Choosing N-representability conditions beyond P, Q and G: 5 electrons in 6 orbitals of the radical [BH]C#C[SiH3]

The radical C₂H₄BSi (SMILES [BH]C#C[SiH3], with its heavy atoms numbered from the left). Its heavy atoms lie along y. Bond lengths in Å: B–C2 1.40; C2–C3 1.25. We keep 5 electrons in 6 localized ROHF/6-31G* orbitals of the doublet, and freeze the other 30. Filled in the mean field: 1 = σ(B–C2), 2 = πx(C2–C3). Half filled: 3 = px(B) − px(C3). Empty: 4 = pz(B), 5 = πx*(B–C2–C3), 6 = σ*(B–C2).

H = Σ h_pq E_pq + ½ Σ (pq|rs)(E_pq E_rs − δ_qr E_ps), where E_pq = a_p†a_q + b_p†b_q, and a and b annihilate up and down electrons. Our bounds are for this finite model, defined by these rounded integrals, with h_pq = h_qp, (pq|rs) = (qp|rs) = (rs|pq) and all others zero. All energies are in millihartree.
h11 = −2603, h22 = −1853, h33 = −1553, h44 = −1526, h55 = −1550, h66 = −1346, h16 = 175, h23 = −135, h25 = 252, h35 = 75
(11|11) = 699, (11|22) = 376, (11|33) = 396, (11|44) = 429, (11|55) = 453, (11|66) = 641, (22|22) = 441, (22|33) = 299, (22|44) = 262, (22|55) = 426, (22|66) = 366, (33|33) = 361, (33|44) = 361, (33|55) = 337, (33|66) = 395, (44|44) = 463, (44|55) = 322, (44|66) = 442, (55|55) = 464, (55|66) = 453, (66|66) = 633
(12|12) = 27, (13|13) = 41, (14|14) = 26, (15|15) = 27, (16|16) = 130, (23|23) = 62, (24|24) = 3, (25|25) = 98, (26|26) = 12, (34|34) = 17, (35|35) = 75, (36|36) = 27, (45|45) = 8, (46|46) = 39, (56|56) = 35
(11|16) = −65, (11|23) = 82, (11|25) = −106, (11|35) = 10, (22|16) = −66, (22|23) = −40, (22|25) = −25, (22|35) = −76, (33|16) = 27, (33|23) = 39, (33|25) = −8, (33|35) = 38, (44|16) = 47, (44|23) = 64, (44|25) = −29, (44|35) = 67, (55|16) = −77, (55|23) = 3, (55|25) = −64, (55|35) = −45, (66|16) = −58, (66|23) = 79, (66|25) = −101, (66|35) = 23
(12|13) = 29, (12|15) = −19, (12|26) = −8, (12|36) = 9, (12|56) = 28, (13|15) = −10, (13|36) = 23, (13|56) = 30, (14|46) = 27, (15|26) = 16, (15|36) = 11, (15|56) = −21, (16|23) = 12, (16|25) = 54, (16|35) = 55, (23|25) = −47, (23|35) = 51, (24|34) = 4, (24|45) = 1, (25|35) = −5, (26|36) = 11, (26|56) = −11, (34|45) = 9, (36|56) = 9

How cheaply can we bound the energy E of the lowest doublet to within 0.4? The variational 2-RDM (two-electron reduced density matrix) lower bound, or bootstrap, is a semidefinite program. Its unknowns are the one- and two-body moments (expectation values), and it minimizes ⟨H⟩ under conditions that the true state meets. The moments that it finds, the minimizer, need not be those of any state. They can be taken real, and averaged over spin rotations and the changes of orbitals' signs that leave H unchanged. For an open shell, averaging over rotations makes the program smaller but the bound weaker. We start with the sum rules ⟨N⟩ = 5, ⟨E_pq N⟩ = 5⟨E_pq⟩ and ⟨S²⟩ = ¾, and with ⟨O†O⟩ ≥ 0 for every O that removes two electrons (the P condition), adds two (Q) or moves one (G). At each step we try further conditions, going on to larger ones, up to a limit, if none gains much. We shortlist them by their results, and from that list keep the cheapest that meets the target, or else the cheapest that gains at least nine tenths as much as the best.

For orbital 1, say, α1 = a1†a1, β1 = b1†b1, α1′ = 1 − α1, n1 = E11, m1 = 2 − n1, q1 = n1 − 1, S1 is its spin, and z1 and s1 project on zero and single occupation. A configuration lists the number of electrons in each orbital. The upper bound comes from a trial state, here the lowest doublet eigenvector, at −6626.987. Its main configurations, with their weights rounded down, are 221000 94.7%, 211010 2.1%, 201020 1.0%, 212000 0.88%, 202010 0.37%, 111011 0.24%. Numbers are computed in floating point unless they are called proved. Proved bounds are rounded outwards. Unproved energies and gains can be off by 1 in their last digit, as we round them so that they add up. Working uses the printed numbers, an expectation value given without working uses the unrounded moments, and a 0 may be a small number rounded.

Step 1. P, Q and G give −6634.839, which leaves a gap of 7.852. We show a few of the moments, rounded, in units of 10⁻⁴. We mostly pick ones that differ a lot from the trial state's, or that a test below depends on.
moment | meaning | trial state | minimizer
n4 | electrons in pz(B) | 6 | 62
z1 | σ(B–C2) empty | 31 | 55
m1m2 | holes in σ(B–C2) times holes in πx(C2–C3) | 31 | 163
m2n6 | holes in πx(C2–C3) times electrons in σ*(B–C2) | 33 | 142
S1·S5 | spin correlation of σ(B–C2) and πx*(B–C2–C3) | 9 | 28
E51E63 | electrons from σ(B–C2) to πx*(B–C2–C3) and from orbital 3 to σ*(B–C2) | 147 | −117
E61E52 | electrons from σ(B–C2) to σ*(B–C2) and from πx(C2–C3) to πx*(B–C2–C3) | −851 | −1131
Against the trial state, the minimizer changes the terms of H that move no electrons by +7.40. Among the others, it saves most on moving two electrons from σ(B–C2) and πx(C2–C3) to πx*(B–C2–C3) and σ*(B–C2) (−3.37), then two electrons from σ(B–C2) and orbital 3 to πx*(B–C2–C3) and σ*(B–C2) (−2.71), then a pair from πx(C2–C3) to πx*(B–C2–C3) (−2.66).

Erdahl's T1 condition is ⟨O†O + OO†⟩ ≥ 0 for any sum O of products of three annihilators. The three-body terms cancel. T2 is like T1, but for products of a creator followed by two annihilators. The negative eigenvalues of the whole T1 matrix, over spin orbitals, add up to −894 in those units, with most weight on products of the orbitals 235 (14%), 156 (10%), 125 (9%) and 136 (8%). Those of T2 add up to −4591, led by 5†35 (5%), 3†25 (5%), 2†23 (4%) and 5†25 (4%).

To find the numbered tests, we scan thousands of simple inequalities at the minimizer, and pick a few that it breaks, favouring short ones with a large estimated gain. For contrast, we sometimes add one that it meets.

(1) W = S1·S6 − S1·S5 vanishes unless σ(B–C2) has an unpaired electron. If only orbital 6 has one too, W ≥ −¾, and if only 5 has, W ≥ −¼. If both have, W is 0 in the quartet and ±½√3 in the doublets. So, rounding down, W ≥ −⅞ s1.
⟨⅞ s1 + S1·S6 − S1·S5⟩ = ⅞(41) + (−33) − 28 ≈ −25.1, which is impossible. The trial state gives 11.6. Mixing in 25.1/36.7 ≈ 68% of the trial state would repair it, so alone it can close at most that much of the gap.

(2) The spin of πx*(B–C2–C3) can couple to σ(B–C2) only while that holds one electron, and S1·S5 is −¾ in a singlet and ¼ in a triplet. So S1·S5 ≤ ¼ s1.
⟨¼ s1 − S1·S5⟩ = ¼(41) − 28 = −17.75, which is impossible. The trial state gives 3.4.

T2′ extends T2 by letting each of its two squares add its own single annihilators, on any of the same orbitals, to O. Braces limit O to some orbitals. Three sets in braces give the orbitals for each of O's three factors. Doublet or quartet limits O to that spin.
A condition's cost is its number of Lagrange multipliers: one for an equation or inequality, and r(r + 1)/2 for each spin block with r rows, which makes 2034 for P, Q and G. Its least eigenvalue is that of its matrix at the current minimizer, in the moments' units, with a row for each distinct product of operators. Its gain is the rise in the bound when we add it and solve again.
To search for good orbitals for a type of condition, we estimate the gains of many choices, solve with up to three of the most promising, and list the best. Other candidates may just take the orbitals of a numbered test. In all we solve with 16 conditions, and list 8.
condition | cost | least eigenvalue | gain
(1) alone | 1 | – | 0.331
(2) for every choice of orbitals | 30 | – | 0.434
T2′ on {2}†{1}{6} | 37 | −20 | 0.209
(1) for every choice of orbitals | 120 | – | 0.463
doublet T2 on {1,6}†{2,5}{2,3,5} | 136 | −47 | 2.298
T2 on {1,6}†{2,5}{2,3,5} | 157 | −47 | 2.298
T1 on {1,2,3,5} | 220 | −51 | 1.624
T1 on {1,6}{2,6}{2,3,5,6} | 238 | −29 | 1.607
We keep doublet T2 on {1,6}†{2,5}{2,3,5}, and the gap falls to 5.554.

Step 2.
moment | meaning | trial state | minimizer
n4 | electrons in pz(B) | 6 | 81
z1 | σ(B–C2) empty | 31 | 54
m2n4 | holes in πx(C2–C3) times electrons in pz(B) | 2 | 99
S2·S4 | spin correlation of πx(C2–C3) and pz(B) | 0 | 15
E52² | a pair from πx(C2–C3) to πx*(B–C2–C3) | −2029 | −2238

The negative eigenvalues of T1 add up to −503, led by 235 (15%), 136 (12%), 156 (11%) and 116 (6%). Those of T2 add up to −2769, led by 3†25 (7%), 2†23 (7%), 5†35 (4%) and 3†16 (4%).

(3) X = α1′ + β5 + β6 − β1′ − α6 takes integer values, so X(X − 1) ≥ 0.
⟨½X(X − 1)⟩ = ⟨β1′ + α6 − α1′β1′ + α1′β5 − β1′β5 − α1′α6 + β1′α6 + α1′β6 − β1′β6 − β5α6 + β5β6 − α6β6⟩ = 70 + 63 − 54 + 28 − 19 − 61 + 46 + 46 − 61 − 28 + 6 − 43 = −7, which is impossible. The trial state gives 14.5. So alone it can close at most 7/21.5 ≈ 33% of the gap.

(4) While pz(B) holds one electron, the other orbitals have spin 0 or 1, to make ½ in all. Then S4·S = ½(S² + S4² − (S − S4)²) is ¾ or −¼. So S4·S ≤ ¾ s4.
⟨S4·S⟩ = ⟨¾ s4 + S1·S4 + S2·S4 + S3·S4 + S4·S5 + S4·S6⟩ = ¾(55) + (−1) + 15 + 6 + 12 + 10 ≈ 83
⟨¾ s4 − S4·S⟩ = ¾(55) − 83 ≈ −42, which is impossible. The trial state gives 0.

(5) The spin of σ(B–C2) can't pair fully with πx(C2–C3) and σ*(B–C2) at once. They have spin j ≤ 1, and its product with a spin ½ is at least −(j + 1)/2. So S1·(S2 + S6) ≥ −s1.
⟨s1 + S1·S2 + S1·S6⟩ = 31 + (−25) + (−23) = −17, which is impossible. The trial state gives 15.1. So alone it can close at most 17/32.1 ≈ 53% of the gap.

We solve with 24 conditions, and list 12. From a long list like this one we also drop some at random, but never the best of all.
condition | cost | least eigenvalue | gain
(4) alone | 1 | – | 0.221
(5) alone | 1 | – | 0.095
(3) alone | 1 | – | 0.079
(4) for every choice of orbitals | 6 | – | 0.221
T1 on {1,3,6} | 37 | −21 | 0.332
(5) for every choice of orbitals | 60 | – | 0.264
T2 on {1,6}†{1,3}{3,6} | 126 | −30 | 0.783
T2 on {1,6}†{2,5}{2,3,5} | 157 | 0 | 0.000
doublet T2 on {1,5,6}†{1,6}{3,6} | 231 | −31 | 0.728
T2′ on {1,6}†{1,3}{3,6} | 231 | −30 | 0.784
T2′ on {1,6}†{1,6}{3,5} | 336 | −32 | 1.265
T2′ on {2,3,5} | 606 | −76 | 0.828
The last addition has cut the gain of T2 on {1,6}†{2,5}{2,3,5} from 2.298 to 0.000. We keep T2′ on {1,6}†{1,6}{3,5}, and the gap falls to 4.289.

Step 3.
moment | meaning | trial state | minimizer
n4 | electrons in pz(B) | 6 | 112
m2n4 | holes in πx(C2–C3) times electrons in pz(B) | 2 | 137
m2n5 | holes in πx(C2–C3) times electrons in πx*(B–C2–C3) | 746 | 861
n4n6 | electrons in pz(B) times electrons in σ*(B–C2) | 0 | 78
E52² | a pair from πx(C2–C3) to πx*(B–C2–C3) | −2029 | −2205

The negative eigenvalues of T1 add up to −448, led by 235 (18%), 136 (8%), 116 (8%) and 255 (7%). Those of T2 add up to −2665, led by 2†23 (9%), 3†25 (8%), 5†35 (5%) and 2†25 (4%).

(6) X = α1′ + α4 − α6 takes integer values, so X(X − 1) ≥ 0.
⟨½X(X − 1)⟩ = ⟨α6 + α1′α4 − α1′α6 − α4α6⟩ = 61 + 15 − 59 − 26 = −9, which is impossible. The trial state gives 8.5.

(7) This tests the amplitude for moving two electrons from πx(C2–C3) and πx*(B–C2–C3) to σ(B–C2) and σ*(B–C2) with the T1 operators u = a1a3a6 and v = a2a3a5, writing (u,v) for ⟨u†v + vu†⟩.
(u,u) = ⟨α1α3α6 + α1′α3′α6′⟩ = ⟨α1′ − α1′α3 − α1′α6 + α3α6⟩ = 71 − 30 − 59 + 16 = −2, which is already impossible
(v,v) = ⟨α2α3α5 + α2′α3′α5′⟩ = ⟨α2′ − α2′α3 − α2′α5 + α3α5⟩ = 328 − 213 − 208 + 93 = 0
(u,v) = ⟨a1†a6†a5a2⟩ = −9
For O = u + v, (O,O) = −2 + 0 + 2(−9) = −20, which is impossible. The trial state gives 2.5.

We solve with 15 conditions, and list 7.
condition | cost | least eigenvalue | gain
(7) with any coefficients | 3 | −10 | 0.197
(6) for every choice of orbitals | 60 | – | 0.069
T2 on {2,5}†{2,3}{2,3,5} | 157 | −52 | 0.334
doublet T2 on {2,3}†{2,3,5}{2,3,5} | 171 | −61 | 0.406
T1 on {2,3,4,5} | 220 | −33 | 0.543
quartet T2 on {1,2,3,5} | 300 | −47 | 0.531
T1 on {2,6}{1,2,3,5}{1,3,5,6} | 573 | −25 | 1.052
We keep T1 on {2,6}{1,2,3,5}{1,3,5,6}, and the gap falls to 3.237.

Step 4.
moment | meaning | trial state | minimizer
n4 | electrons in pz(B) | 6 | 89
m1n6 | holes in σ(B–C2) times electrons in σ*(B–C2) | 152 | 198
m2n4 | holes in πx(C2–C3) times electrons in pz(B) | 2 | 101
n4n6 | electrons in pz(B) times electrons in σ*(B–C2) | 0 | 59
E41² | a pair from σ(B–C2) to pz(B) | −328 | −794
Against the trial state, the minimizer changes the terms of H that move no electrons by +4.55. Among the others, it saves most on moving a pair from σ(B–C2) to pz(B) (−1.21), then two electrons from σ(B–C2) and orbital 3 to πx*(B–C2–C3) and σ*(B–C2) (−1.17), then two electrons from σ(B–C2) and πx(C2–C3) to πx*(B–C2–C3) and σ*(B–C2) (−1.14).

The negative eigenvalues of T1 add up to −213, led by 116 (15%), 235 (15%), 225 (7%) and 224 (6%). Those of T2 add up to −1558, led by 3†25 (9%), 5†35 (8%), 4†16 (6%) and 2†23 (5%).

(8) This tests the amplitude for moving a pair from σ(B–C2) to pz(B) with the T1 operators u = a1b1a6, v = a2b2a6 and w = a4b4a6.
(u,u) = ⟨α1β1α6 + α1′β1′α6′⟩ = ⟨α6 + α1′β1′ − α1′α6 − β1′α6⟩ = 57 + 49 − 57 − 42 = 7
(v,v) = ⟨α2β2α6 + α2′β2′α6′⟩ = ⟨α6 + α2′β2′ − α2′α6 − β2′α6⟩ = 57 + 168 − 11 − 15 = 199
(w,w) = ⟨α4β4α6 + α4′β4′α6′⟩ = ⟨1 − α4 − β4 − α6 + α4β4 + α4α6 + β4α6⟩ = 10000 − 44 − 44 − 57 + 26 + 19 + 11 = 9911
(u,v) = ⟨a2†b2†b1a1⟩ = 35
(u,w) = ⟨a4†b4†b1a1⟩ = −397
(v,w) = ⟨a4†b4†b2a2⟩ = −110
For O = 20u − 3v + w, (O,O) = 400(7) + 9(199) + 9911 − 120(35) + 40(−397) − 6(−110) = −4918, which is impossible. The trial state gives 5074. So alone it can close at most 4918/9992 ≈ 49% of the gap.

(9) Let T = S1 + S4, the spin of σ(B–C2) and pz(B), and R = S − T. They must couple to spin ½, so T·S = ½(S² + T² − R²) is 0 if T² = 0, and otherwise has these ranges: T² = ¾, −¼ to ¾; T² = 2, −½ to 1. So T² − T·S ≥ 0.
⟨T·R⟩ = ⟨S1·S2 + S1·S3 + S1·S5 + S1·S6 + S2·S4 + S3·S4 + S4·S5 + S4·S6⟩ = −23 + (−11) + 13 + (−21) + 14 + 7 + 7 + 12 = −2
With T·S = T² + T·R, ⟨T² − T·S⟩ = ⟨−T·R⟩ = 2, so it holds. The trial state gives 31.

(10) This tests the amplitude for moving a pair from σ(B–C2) to pz(B) with the T2 operators u = a4†a1a6 and v = b1†b4a6.
(u,u) = ⟨α1α4′α6 + α1′α4α6′⟩ = ⟨α6 + α1′α4 − α1′α6 − α4α6⟩ = 57 + 19 − 57 − 19 = 0
(v,v) = ⟨β1′β4α6 + β1β4′α6′⟩ = ⟨1 − β1′ − β4 − α6 + β1′β4 + β1′α6 + β4α6⟩ = 10000 − 73 − 44 − 57 + 19 + 42 + 11 = 9898
(u,v) = ⟨a4†b4†b1a1⟩ = −397
For O = 20u + v, (O,O) = 400(0) + 9898 + 40(−397) = −5982, which is impossible. The trial state gives 6751. So alone it can close at most 5982/12733 ≈ 47% of the gap.

We can ask that a few orbitals have a positive reduced density matrix, with only the electron numbers and spins that the other orbitals can complete. Its higher moments are new unknowns, shared with any other condition on those orbitals. A density matrix has a row for each allowed state. Higher moments are chosen to make the least eigenvalue as large as possible, even where kept conditions share them.
We solve with 27 conditions, and list 12.
condition | cost | least eigenvalue | gain
(9) alone | 1 | – | 0.000
(8) alone | 1 | – | 0.196
(10) alone | 1 | – | 0.179
(10) for every choice of orbitals | 120 | – | 0.179
T1 on {2,3,4,5} | 220 | −23 | 0.299
T1 on {1,2,4,6} | 220 | −14 | 0.467
doublet T2 on {2,3,5} | 378 | −55 | 0.356
density matrices of {1,2,6}, {1,4,6}, {2,3,5} and {4,5,6} | 416 | −4.3 | 1.000
T1 on {2,5}{1,2,3,6}{1,3,5,6} | 573 | −25 | 0.359
T1 on {1,3,4,5,6} | 875 | −18 | 0.680
doublet T2 on {1,2,5,6}†{2,3}{2,3,5,6} | 1176 | −40 | 0.352
quartet T2 on {1,2,3,5,6} | 1275 | −25 | 0.891
We keep the density matrices of {1,2,6}, {1,4,6}, {2,3,5} and {4,5,6}, and the gap falls to 2.237.

Step 5. The unit is now 10⁻⁵.
moment | meaning | trial state | minimizer
n4 | electrons in pz(B) | 65 | 350
m1n4 | holes in σ(B–C2) times electrons in pz(B) | 111 | 444
m1n6 | holes in σ(B–C2) times electrons in σ*(B–C2) | 1524 | 1740
S1·S2 | spin correlation of σ(B–C2) and πx(C2–C3) | −115 | −233
E61E53 | electrons from σ(B–C2) to σ*(B–C2) and from orbital 3 to πx*(B–C2–C3) | −5909 | −6873

The negative eigenvalues of T1 add up to −829, led by 116 (19%), 235 (11%), 335 (9%) and 156 (7%). Those of T2 add up to −5413, led by 3†16 (9%), 5†16 (5%), 1†16 (5%) and 6†16 (5%).

(11) X = β4 + α5 + α6 − α1′ takes integer values, so X(X − 1) ≥ 0.
⟨½X(X − 1)⟩ = ⟨α1′ − α1′β4 − α1′α5 − α1′α6 + β4α5 + β4α6 + α5α6⟩ = 668 − 122 − 167 − 515 + 40 + 23 + 52 = −21, which is impossible. The trial state gives 26.7.

(12) This tests the amplitude for moving two electrons from σ(B–C2) and σ*(B–C2) to orbital 3 and πx*(B–C2–C3) with the T2 operators u = b3†a1a6, v = b5†a1a6, w = b6†a3a6 and x = b1†a2a6.
(u,u) = ⟨α1β3′α6 + α1′β3α6′⟩ = ⟨α6 + α1′β3 − α1′α6 − β3α6⟩ = 27
(v,v) = ⟨α1β5′α6 + α1′β5α6′⟩ = ⟨α6 + α1′β5 − α1′α6 − β5α6⟩ = 55
(w,w) = ⟨α3α6β6′ + α3′α6′β6⟩ = ⟨β6 + α3α6 − α3β6 − α6β6⟩ = 237
(x,x) = ⟨β1′α2α6 + β1α2′α6′⟩ = ⟨α2′ − β1′α2′ + β1′α6 − α2′α6⟩ = 3206
(u,v) = ⟨b5†b3α1′ − b5†b3α6⟩ = −31
(u,w) = ⟨−a1†b6†b3a3⟩ = 40
(u,x) = ⟨−a2†b3†b1a1⟩ = 135
(v,w) = ⟨−a3†b5†b6a1⟩ = 86
(v,x) = ⟨−a2†b5†b1a1⟩ = 98
(w,x) = ⟨−a2†b6†b1a3⟩ = −349
For O = 8u + 8v − 5w − x, (O,O) = 64(27) + 64(55) + 25(237) + 3206 + 128(−31) − 80(40) − 16(135) − 80(86) − 16(98) + 10(−349) = −6887, which is impossible. The trial state gives 8153. So alone it can close at most 6887/15040 ≈ 46% of the gap.

We solve with 17 conditions, and list 12.
condition | cost | least eigenvalue | gain
(12) alone | 1 | – | 0.056
(12) with any coefficients | 10 | −44 | 0.061
T1 on {1,2,4,6} | 220 | −35 | 0.101
doublet T2 on {1,3,5,6}†{1,3}{3,6} | 406 | −104 | 0.086
T1 on {1,3}{1,2,3,5}{1,2,3,6} | 451 | −91 | 0.138
density matrix of {1,4,5,6} | 846 | −1.3 | 0.182
quartet T2 on {1,2,3,5,6} | 1275 | −133 | 0.542
T2′ on {1,5,6}†{1,3,5}{1,3,6} | 1446 | −141 | 0.212
T2 on {1,3,5,6}†{5,6}{1,2,3} | 1476 | −92 | 0.184
density matrices of {1,2,4,6} and {1,3,5,6} | 1692 | −6.3 | 1.263
all of T1 | 2695 | −140 | 0.805
T2′ on {1,2,3,5,6}†{1,3,5}{1,3,6} | 3705 | −273 | 0.505
We keep the density matrices of {1,2,4,6} and {1,3,5,6}, and the gap falls to 0.974.

Step 6. The unit is now 10⁻⁴.
moment | meaning | trial state | minimizer
n4 | electrons in pz(B) | 6 | 24
m2n4 | holes in πx(C2–C3) times electrons in pz(B) | 2 | 20
n4n5 | electrons in pz(B) times electrons in πx*(B–C2–C3) | 0 | 15
E52² | a pair from πx(C2–C3) to πx*(B–C2–C3) | −2029 | −2082
E61E53 | electrons from σ(B–C2) to σ*(B–C2) and from orbital 3 to πx*(B–C2–C3) | −591 | −638

The negative eigenvalues of T1 add up to −36, led by 235 (16%), 125 (15%), 166 (11%) and 126 (11%). Those of T2 add up to −124, led by 3†25 (9%), 6†25 (5%), 6†35 (5%) and 5†35 (4%).

We solve with 11 conditions, and list 8.
condition | cost | least eigenvalue | gain
density matrices of {1,2,3}, {1,2,5}, {1,3,4} and {1,4,5} | 416 | −0.13 | 0.052
T2′ on {1,6}†{2,3,5}{2,3,5} | 427 | −3.7 | 0.047
T2 on {1,6}†{2,3,5}{1,2,3,5,6} | 1074 | −3.4 | 0.042
all of T1 | 2695 | −8.0 | 0.258
doublet T2 on {1,3,6}†{1,2,3,5,6}{1,2,3,5,6} | 2850 | −5.8 | 0.122
T2′ on {1,2,3,5} | 2928 | −1.8 | 0.019
T2′ on {1,3,5,6}†{1,2,3,5,6}{1,2,3,5,6} | 6925 | −14 | 0.539
T2 on {1,2,3,5,6}†{1,2,3,5}{1,2,3,5,6} | 8535 | −9.2 | 0.294
We keep T2′ on {1,3,5,6}†{1,2,3,5,6}{1,2,3,5,6}, and the gap falls to 0.435.

Step 7.
moment | meaning | trial state | minimizer
n4 | electrons in pz(B) | 6 | 12
s3 | orbital 3 singly occupied | 9853 | 9843
q3n4 | excess electrons in orbital 3 times electrons in pz(B) | −1 | −9
E53 | an electron from orbital 3 to πx*(B–C2–C3) | −403 | −407
E61E53 | electrons from σ(B–C2) to σ*(B–C2) and from orbital 3 to πx*(B–C2–C3) | −591 | −611
Against the trial state, the minimizer changes the terms of H that move no electrons by +0.98. Among the others, it saves most on moving two electrons from σ(B–C2) and orbital 3 to πx*(B–C2–C3) and σ*(B–C2) (−0.23), then an electron from orbital 3 to πx*(B–C2–C3) (−0.17), then two electrons from σ(B–C2) and πx(C2–C3) to πx*(B–C2–C3) and σ*(B–C2) (−0.15).

The negative eigenvalues of T1 add up to −12, led by 125 (21%), 126 (15%), 256 (10%) and 116 (9%). Those of T2 add up to −28, led by 4†55 (7%), 4†44 (6%), 5†24 (6%) and 4†45 (6%).

condition | cost | least eigenvalue | gain
all of T1 | 2695 | −3.6 | 0.106
T2 on {1,2,3,5,6}†{1,2,3,5}{1,2,3,5,6} | 8535 | −1.2 | 0.025
T2 on {1,3,4,5,6}†{1,2,3,4,5,6}{1,2,3,4,5,6} | 19140 | −1.5 | 0.036
doublet T2 | 23436 | −2.8 | 0.121
We keep all of T1, and the gap falls to 0.329.

These seven additions cost 12773, and meet the target. Leaving out each addition in turn would lose 0.000, 0.000, 0.000, 0.035, 0.160, 0.387 and 0.106. So T1 on {2,6}{1,2,3,5}{1,3,5,6}, the costliest that the target can spare, could now be dropped, which would save 573 and leave a gap of 0.329. For comparison, P, Q and G would leave 2.065 with all of T1 at a cost of 2695, or 0.123 with all of T2′ at a cost of 30201.

For the member of the multiplet with Sz = S, which S₊ annihilates, instead of the average over rotations, P, Q and G alone would cost 5772 and leave an energy gap of 2.562.

For the conditions that we kept, the Lagrange multipliers write H as a constant plus terms with nonnegative expectation values (a sum-of-squares certificate, too long to print). Rounding them and the trial state, checking in exact arithmetic and rounding the result outwards proves −6627.317 ≤ E ≤ −6626.987.
Evaluating the certificate in the trial state shows where the remaining gap is, rounded so as to add up: 0.044 in P, 0.003 in Q, 0.089 in G, 0.011 in the density matrices of {1,2,6}, {1,4,6}, {2,3,5} and {4,5,6}, 0.025 in the density matrices of {1,2,4,6} and {1,3,5,6}, 0.076 in T2′ on {1,3,5,6}†{1,2,3,5,6}{1,2,3,5,6} and 0.081 in all of T1. The other conditions have under 0.001 each.